A donor at the edge of a square quantum well

An electron between hard walls at z = 0 and 1.5 has H = ½p² − 1/r, with r measured from z = 0 on the axis, in effective atomic units. In the continuum, enclose E, the lowest level with L_z = −1, measured from (2/9)π².

Bounds are rounded outwards (lower ones down, upper ones up), with the costs Δ rounded down, and θ and the lowest K up. Percentages come from the printed bounds, and the one after “at most” is rounded up.

With ρ the distance in the plane, 1/r ≤ 1/ρ gives the two-dimensional level n = 3/2, E ≥ −2/9.

Subband n is sin(nπz/1.5). The next six subbands, 2, 3, 4, 5, 6 and 7, cost 3, 8, 15, 24, 35 and 48 times (2/9)π² more than the lowest, or at least Δ = 6.57, 17.5, 32.8, 52.6, 76.7 and 105. Hydrogen's level n = 2 gives ⟨1/r⟩ ≤ √(2⟨K⟩)/2 for the whole kinetic energy K. The ratio of that bound to K's excess over the threshold falls as K grows. So in the higher subbands it is greatest at their lowest K, about 8.78, where it's √17.56/13.14 ≤ θ = 0.32. So 0.68Δ is left after the attraction. Let V(ρ) be the elements of 1/r from the lowest subband, with V₁ the diagonal one. Keeping that subband alone, the planar well of depth V₁ bounds E from above. Completing a square with each higher subband's remaining cost gives the deeper well W = V₁ + ΣV²/(0.68Δ), which bounds it from below. The table shows three of the V. Its W sums five, unrounded, and charges the rest of the variance to the sixth Δ.
ρ | 1/ρ | V₁ | V to 2 | V to 3 | V to 4 | variance of 1/r | W | 0.88/ρ + 0.03
0.06 | 16.7 | 1.60 | 0.73 | 0.40 | 0.29 | 0.90 | 1.74 | 14.7
0.1 | 10.0 | 1.57 | 0.69 | 0.35 | 0.24 | 0.70 | 1.69 | 8.83
0.2 | 5.00 | 1.47 | 0.56 | 0.23 | 0.13 | 0.39 | 1.54 | 4.43
0.3 | 3.33 | 1.36 | 0.45 | 0.15 | 0.072 | 0.23 | 1.41 | 2.96
0.6 | 1.67 | 1.07 | 0.22 | 0.029 | 0.013 | 0.051 | 1.08 | 1.50
1 | 1.00 | 0.800 | 0.097 | −0.0010 | 0.0033 | 0.0094 | 0.802 | 0.910
2 | 0.500 | 0.466 | 0.020 | −0.0028 | 0.0011 | 4.1e-4 | 0.466 | 0.470
3 | 0.333 | 0.322 | 0.0067 | −0.0012 | 4.4e-4 | 4.6e-5 | 0.322 | 0.323
5 | 0.200 | 0.198 | 0.0016 | −3.1e-4 | 1.2e-4 | 2.5e-6 | 0.198 | 0.206
9 | 0.111 | 0.111 | 2.7e-4 | −5.7e-5 | 2.1e-5 | 7.9e-8 | 0.111 | 0.128
The last column is proved to exceed W, so E ≥ −0.03 − 0.88²/(2·1.5²) ≥ −0.203. The mean squared separation along z is 2.25·(1/3 − 0.5/π²) ≈ 0.636, so far out V₁ ≈ 1/ρ − 0.318/ρ³.

Fine staircases put V₁'s level between −0.185884 and −0.185838, so E ≤ −0.185838. All the V² add up to the variance of 1/r in the lowest subband, so W's sum can stop after a few terms, with the remainder charged to the next Δ:
terms | next Δ | lower | gap/binding | seconds
0 | 6.57 | −0.186120 | 0.15% | 0.6
1 | 17.5 | −0.186116 | 0.15% | 0.7
2 | 32.8 | −0.186115 | 0.15% | 0.7
3 | 52.6 | −0.186115 | 0.15% | 0.6
5 | 105 | −0.186115 | 0.15% | 0.6
So one subband misses at most 0.15% of the binding energy, which is taken at the upper bound. The staircases' own error is 17% of the last gap.

The one-subband state has ⟨ρ⟩ ≈ 3.59 and ⟨V₁⟩ ≈ 0.332, and ⟨V²⟩/Δ is 0.0010/6.57 ≈ 1.5e-4 for 2, 2.6e-5/17.5 ≈ 1.5e-6 for 3, 6.7e-6/32.8 ≈ 2.0e-7 for 4, 1.2e-6/52.6 ≈ 2.3e-8 for 5 and 4.9e-7/76.7 ≈ 6.4e-9 for 6 (uncertified).

Moving the donor (at the centre only odd n couple):
its z | θ | lower | upper | gap/binding
0.75 | 0.18 | −0.214161 | −0.214023 | 0.064%
0.5625 | 0.32 | −0.211664 | −0.211360 | 0.14%
0.375 | 0.32 | −0.204869 | −0.204426 | 0.22%
0.1875 | 0.32 | −0.195739 | −0.195356 | 0.20%
0 | 0.32 | −0.186115 | −0.185838 | 0.15%
−0.375 | 0.32 | −0.168345 | −0.168192 | 0.091%